Sums of squares for a spin-½ chain of period two with XXZ, YYZ, XX and Z terms

Each cell n ∈ ℤ has two spins ½, with Pauli matrices (Xₙ, Yₙ, Zₙ) and (X′ₙ, Y′ₙ, Z′ₙ), and

H = Σₙ [X′ₙXₙ₊₁Z′ₙ₊₁ + 1.5 Y′ₙYₙ₊₁Z′ₙ₊₁ + XₙX′ₙ − 2 Zₙ].

Bound the ground-state energy per cell, e, by writing H as a constant plus squares.

Bounds are rounded outwards (lower ones down, upper ones up), but values after ≈ are rounded to the nearest. Gaps come from the printed numbers.

Term by term, e ≥ −5.5. Anticommuting terms do better, with a term shared among its translates where that helps: (X′₁X₂Z′₂ + X₂X′₂ − 2Z₂)² = 6 and (0.75Y′₁Y₂Z′₂ + 0.75Y′₂Y₃Z′₃)² = 1.125, so e ≥ −√6 − √1.125 ≥ −3.511.

A square A†A has a nonnegative mean, and a Pauli string's lies in [−1, 1]. Write ≃ for equality once summed over translates.
A = 6 + 2X₁X′₁ − 4iY′₁X₂Z′₂ + 7Y′₁Y₂Z′₂ has A†A = 105 − 56Z₂ + 24X₁X′₁ + 84Y′₁Y₂Z′₂ + 16X₁Z′₁X₂Z′₂ ≃ 105 − 56Z₁ + 24X₁X′₁ + 84Y′₁Y₂Z′₂ + 16X₁Z′₁X₂Z′₂.
B = 7Z′₁Z₂ + 2X₁X′₁Z₂ + 7iY′₁X₂Z′₂ − 11Y′₁Y₂Z′₂ − 4Y′₁Z₂Y′₂ has B†B = 239 − 154Z₂ + 88X₂X′₂ + 154X′₁X₂Z′₂ − 44X₁Z′₁X₂Z′₂ ≃ 239 − 154Z₁ + 88X₁X′₁ + 154X′₁X₂Z′₂ − 44X₁Z′₁X₂Z′₂.
The summand of H is then ≃ (1/56) A†A + (1/154) B†B − 2111/616, so e ≥ −2111/616 ≈ −3.4269.

Matrix-product states of bond dimension χ give e ≤ −3.026 (χ = 2), −3.157 (χ = 4), −3.163 (χ = 8) and −3.164 (χ = 16 to 32). From its unrounded means, the best has ⟨A†A⟩ = 8.0 and ⟨B†B⟩ = 18.5. With their weights these contribute 0.143 + 0.120 = 0.263, which up to rounding is its excess over −2111/616. The best product state found has −2.385, which puts the correlation energy at about 0.779. Gaps to −3.164 below are fractions of that.

A semidefinite program finds the best squares built from all strings, of limited length, in a window of sites (ordered 1, 1′, 2, …), with leftover terms of H bounded by their size:

most factors | most sites spanned | window | strings | e ≥ | gap | time
1 | 1 | 4 | 13 | −4.737 | 202% | 0.01 s
1 | 1 | 12 | 37 | −4.737 | 202% | 0.02 s
2 | 2 | 4 | 40 | −3.425 | 34% | 0.02 s
2 | 2 | 10 | 112 | −3.320 | 20% | 0.2 s
2 | 3 | 6 | 100 | −3.299 | 17% | 0.1 s
3 | 3 | 4 | 112 | −3.425 | 34% | 0.09 s
3 | 3 | 6 | 208 | −3.192 | 3.6% | 0.9 s
2 | 3 | 10 | 184 | −3.285 | 16% | 1 s
3 | 4 | 6 | 397 | −3.182 | 2.3% | 5 s

So −3.182 ≤ e ≤ −3.164. The lower bound comes from the row (3, 4, 6), by a separate certificate that is not printed. The row (2, 3, 6) falls from −3.299 to −3.359 when the squares may not use XₙZ′ₙ anywhere, −3.354 without YₙZ′ₙ, −3.353 without Y′ₙ, −3.350 without X′ₙ, −3.322 without X′ₙZₙ₊₁, −3.305 without Xₙ, −3.303 without Y′ₙYₙ₊₁ and −3.303 without Y′ₙXₙ₊₁. Other strings, which it uses no more than these, were not tested.

uncertified mean | best row's optimum | trial state
X′ₙXₙ₊₁Z′ₙ₊₁ | −0.405 | −0.393
Y′ₙYₙ₊₁Z′ₙ₊₁ | −0.547 | −0.536
XₙX′ₙ | −0.458 | −0.458
Zₙ | 0.749 | 0.754
XₙZ′ₙXₙ₊₁Z′ₙ₊₁ | 0.077 | 0.078